Consistent marginals for the spin-½ XYZ J₁–J₂ chain

Each site n ∈ ℤ has a spin Sₙ of length ½ (ħ = 1), and

H = Σₙ [−SˣₙSˣₙ₊₁ − 0.25 SʸₙSʸₙ₊₁ − 0.2 SᶻₙSᶻₙ₊₁ + SˣₙSˣₙ₊₂ + 0.25 SʸₙSʸₙ₊₂ + 0.2 SᶻₙSᶻₙ₊₂].

Bound the ground-state energy per site, e, by requiring a cluster's density matrix to look translation invariant.

Gaps and percentages come from the printed, rounded numbers.

On S₁…S₄, sharing each term equally among its copies gives

K = −(1/3) (Sˣ₁Sˣ₂ + Sˣ₂Sˣ₃ + Sˣ₃Sˣ₄) − (1/12) (Sʸ₁Sʸ₂ + Sʸ₂Sʸ₃ + Sʸ₃Sʸ₄) − (1/15) (Sᶻ₁Sᶻ₂ + Sᶻ₂Sᶻ₃ + Sᶻ₃Sᶻ₄) + (1/2) (Sˣ₁Sˣ₃ + Sˣ₂Sˣ₄) + (1/8) (Sʸ₁Sʸ₃ + Sʸ₂Sʸ₄) + (1/10) (Sᶻ₁Sᶻ₃ + Sᶻ₂Sᶻ₄),

whose translates add up to H. The sectors of K begin at −0.3901 for even parity of the number of steps down from all spins up and −0.335 for odd. So e ≥ −0.3901 (bounds are verified and rounded outwards). Averaged over translations, the true state has the same reduced density matrix (marginal) on S₁S₂S₃ and S₂S₃S₄, and minimizing ⟨K⟩ under that condition raises the bound to −0.3625. To see what matters, each row below requires one more operator to have the same mean on all its copies in the cluster. Each was picked for its gain and simplicity, from up to 13 tried at that step.

operator | copies' means in the previous optimal density matrix | e ≥ | part of the full gain so far
SˣₙSˣₙ₊₁ | 0.15, −0.15, 0.15 | −0.3634 | 97%
SʸₙSʸₙ₊₁ | 0.014, −0.014, 0.014 | −0.3630 | 98%

The multipliers of these conditions add terms that cancel between translates. Rounded, they give the certificate

K′ = −0.25 Sˣ₁Sˣ₂ − 0.5 Sˣ₂Sˣ₃ − 0.25 Sˣ₃Sˣ₄ − 0.0625 Sʸ₁Sʸ₂ − 0.125 Sʸ₂Sʸ₃ − 0.0625 Sʸ₃Sʸ₄ − 0.05 Sᶻ₁Sᶻ₂ − 0.1 Sᶻ₂Sᶻ₃ − 0.05 Sᶻ₃Sᶻ₄ + 0.5 Sˣ₁Sˣ₃ + 0.5 Sˣ₂Sˣ₄ + 0.125 Sʸ₁Sʸ₃ + 0.125 Sʸ₂Sʸ₄ + 0.1 Sᶻ₁Sᶻ₃ + 0.1 Sᶻ₂Sᶻ₄.

The sectors of K′ begin at −0.3625 for even parity and −0.254 for odd. So e ≥ −0.3625. This beats the last row, because rounding has also made the shares of SᶻₙSᶻₙ₊₁ unequal.

Matrix-product states of bond dimension χ give e ≤ −0.257 (χ = 2), −0.263 (χ = 4) and −0.264 (χ = 8 to 32). The best product state found has −0.2500, so the correlation energy is about 0.0140. The table's three lower bounds impose no condition, equal means for the terms of H, and equal marginals. The gap from the third to −0.264 is given relative to the correlation energy.

cluster | states | no condition | terms of H | marginals | gap | time
S₁S₂S₃ | 8 | −0.3625 | −0.3625 | −0.3625 | 704% | 0.3 s
S₁…S₄ | 16 | −0.3901 | −0.3625 | −0.3625 | 704% | 0.02 s
S₁…S₅ | 32 | −0.311 | −0.280 | −0.279 | 107% | 0.02 s
S₁…S₆ | 64 | −0.321 | −0.279 | −0.279 | 107% | 0.04 s
S₁…S₇ | 128 | −0.288 | −0.276 | −0.275 | 79% | 0.4 s

Hence −0.275 ≤ e ≤ −0.264. The lower bound comes from the marginals on S₁…S₇, by a separate certificate that is not printed. On S₁…S₇, operators outside H close 8% of the gap left at −0.276.

uncertified mean | optimum on 4 spins | on 7 | trial state
SˣₙSˣₙ₊₁ | 0.000 | 0.001 | 0.0001
SʸₙSʸₙ₊₁ | 0.000 | 0.005 | 0.008
SᶻₙSᶻₙ₊₁ | 0.000 | 0.003 | 0.004
SˣₙSˣₙ₊₂ | −0.250 | −0.229 | −0.236
SʸₙSʸₙ₊₂ | −0.250 | −0.097 | −0.055
SᶻₙSᶻₙ₊₂ | −0.250 | −0.096 | −0.055

The optimum has entropy under 0.01 bits on S₁…S₄ but 1.00 on S₁S₂S₃, a drop that no translation-invariant state can have. On S₁…S₇ the drop is 1.0 bits.

With coefficient g on O = SᶻₙSᶻₙ₊₂, equal marginals within S₁…S₆ and freshly optimized trial states with χ ≤ 16 give:

g | e ≥ | e ≤ | product state | gap | ⟨O⟩ at the optimum | in the trial state
0.1 | −0.2687 | −0.2592 | −0.2500 | 103% | −0.088 | −0.042
0.2 | −0.279 | −0.264 | −0.2500 | 107% | −0.104 | −0.055
0.3 | −0.290 | −0.270 | −0.250 | 100% | −0.117 | −0.068
0.4 | −0.302 | −0.277 | −0.250 | 93% | −0.128 | −0.082
0.6 | −0.330 | −0.296 | −0.250 | 74% | −0.147 | −0.110